A donor in a prolate valley and a parabolic well

The masses along x, y and z are 1, 1 and 2. In effective atomic units H = ½p_x² + ½p_y² + 0.25p_z² + 0.0625z² − 1/r. Enclose E, the second level with L_z = m = 1 and even parity under z → −z, in the 3D continuum.

Bounds are rounded outwards (lower ones down, upper ones up). Gaps and percentages come from the printed numbers.

Without the attraction the spectrum starts at E₀ = 0.125, the zero-point energy of the well.

Lowering every inverse mass to 0.5 and dropping the harmonic term leaves a Coulomb level with n = 3, so E ≥ −1/(2·0.5·3²) ≥ −0.11112.

To prove E ≥ ε, show that H − ε has at most one negative eigenvalue. For a share t of the kinetic energy, write H − ε = [t(p² + λ²)/2 − 1/r] + W. The bracket is diagonal in the Sturmians, which are Coulomb functions with the common exponent λ and ⟨1/r⟩ = 1. Its entries are tλn − 1, with n = radial nodes + ℓ + 1, so only the first few are negative. W is a sum of squares ‖Xψ‖². Projecting each Xψ on a few Sturmians can only lower it, and leaves a finite matrix (Bazley–Fox).

Take t = 0.5, λ = 0.49 and ε = −0.06003, so that W = 0.25(p_x² + p_y²) + 0.0625z² + 0.000005. Drop the last term, which is positive. Let c₁ to c₈ be ψ's coefficients on (nℓ) = 2p, 3p, 4p, 4f, 5p, 5f, 6p, 6f. The bracket is nonnegative on all others, and on these it gives
  −0.51c₁² − 0.265c₂² − 0.02c₃² − 0.02c₄² + 0.225c₅² + 0.225c₆² + 0.47c₇² + 0.47c₈².
Projected on n ≤ 4, the term in p_x² + p_y² adds
  0.1906(c₁ + (3/7)c₂ − (2√10/35)c₃ + 0.3794c₄ − (3√5/70)c₅ + (6√30/245)c₆)²
  + 0.2100(c₂ + (√10/10)c₃ − (√15/210)c₄ − (√5/10)c₅ + (2√30/35)c₆)²
  + 0.1470(c₃ − (√6/42)c₄ + (√2/2)c₅ − (2√3/21)c₆)²
  + 0.07000(c₄ + (√2/4)c₆)²
  + 0.06125(c₅)²
  + 0.06125(c₆)².
The term in z² adds
  1.594(c₁ − (3/2)c₂ + (3√10/10)c₃ + (8√15/15)c₄ − (√5/10)c₅ − (2√30/15)c₆)²
  + 2.789(c₂ − (3√10/5)c₃ − 1.180c₄ + (3√5/5)c₅ + 2.295c₆ − (2√35/35)c₇ − (8√15/35)c₈)².
The sum has the diagonal 1.27, 6.36, 11.6, 10.8, 5.47, 15.9, 0.789, 2.66. Eliminating c₈ down to c₁ gives the pivots 2.66, 0.526, 3.49, 0.528, 3.81, 0.286, 0.0041, −2.31. With only one negative pivot, E ≥ −0.06003.

Now every square is projected on n ≤ N + 1 and ℓ ≤ max ℓ + 1. The upper bound is Rayleigh–Ritz's on n ≤ N, with its own λ, and both are checked in interval arithmetic.
N | max ℓ | functions | λ | t | lower | upper | gap/binding | seconds, given λ
3 | 2 | 2 | 0.9 | 0.19 | 0.000 | 0.45 | 6.2 | 0.1
4 | 3 | 4 | 1 | 0.15 | 0.012 | 0.26 | 3.4 | 0.06
6 | 5 | 9 | 1.2 | 0.098 | 0.029 | 0.144 | 1.6 | 0.08
8 | 7 | 16 | 1 | 0.11 | 0.039 | 0.100 | 0.85 | 0.07
11 | 10 | 30 | 1.2 | 0.08 | 0.0466 | 0.080 | 0.46 | 0.08
15 | 14 | 56 | 1.2 | 0.076 | 0.0510 | 0.0620 | 0.15 | 0.08
21 | 18 | 108 | 1.5 | 0.052 | 0.05239 | 0.0561 | 0.051 | 0.1
29 | 22 | 198 | 2 | 0.032 | 0.05271 | 0.0540 | 0.018 | 0.2
41 | 28 | 378 | 2.5 | 0.021 | 0.052794 | 0.05304 | 0.0034 | 0.5
56 | 36 | 684 | 3 | 0.015 | 0.052806 | 0.052833 | 3.7e-4 | 1
The binding energy obeys 0.072167 ≤ E₀ − E ≤ 0.072194, and relative gaps use its lower end. The earlier lower bounds fall short of the best upper one by 227% (heaviest mass) and 156% (the worked projection).

At N = 29 and ε = 0.05271, W = 0.484(p_x² + p_y²) + 0.234|p_z − ½iz|² + 0.004z² + 0.00029. Without the term in p_x² + p_y², the bound is −0.94; without |p_z − ½iz|², the bound is 0.006; without z², the bound is 0.0487.

Keeping only the lowest angular momenta, at N = 29 and the same λ, with t searched afresh:
max ℓ | its weight in ψ at N = 56 (uncertified) | lower | upper
1 | 0.4218 | −0.07 | 0.38
3 | 0.2310 | −0.017 | 0.21
5 | 0.1508 | 0.012 | 0.134
7 | 0.0900 | 0.030 | 0.099
9 | 0.0503 | 0.0439 | 0.079

The best Ritz function's moments (uncertified) are ⟨1/r⟩ ≈ 0.138, ⟨x² + y²⟩ ≈ 114, ⟨z²⟩ ≈ 0.974, ⟨p_x² + p_y²⟩ ≈ 0.130 and ⟨p_z²⟩ ≈ 0.259.

Other levels, bounded the same way:
sector | level | lower | upper | level − E ≥ | ≤
m = 0, even in z | 1 | −0.595640 | −0.595630 | −0.648473 | −0.648436
m = 2, even in z | 1 | 0.048031 | 0.048078 | −0.004802 | −0.004728
m = 1, even in z | 1 | −0.059886 | −0.059878 | −0.112719 | −0.112684

Varying the coefficient of z²:
coefficient of z² | E₀ | binding at least | at most
0.01 | 0.05 | 0.069144 | 0.069146
0.04 | 0.1 | 0.071355 | 0.071438
0.0625 | 0.125 | 0.072167 | 0.072194
0.16 | 0.2 | 0.0722 | 0.0739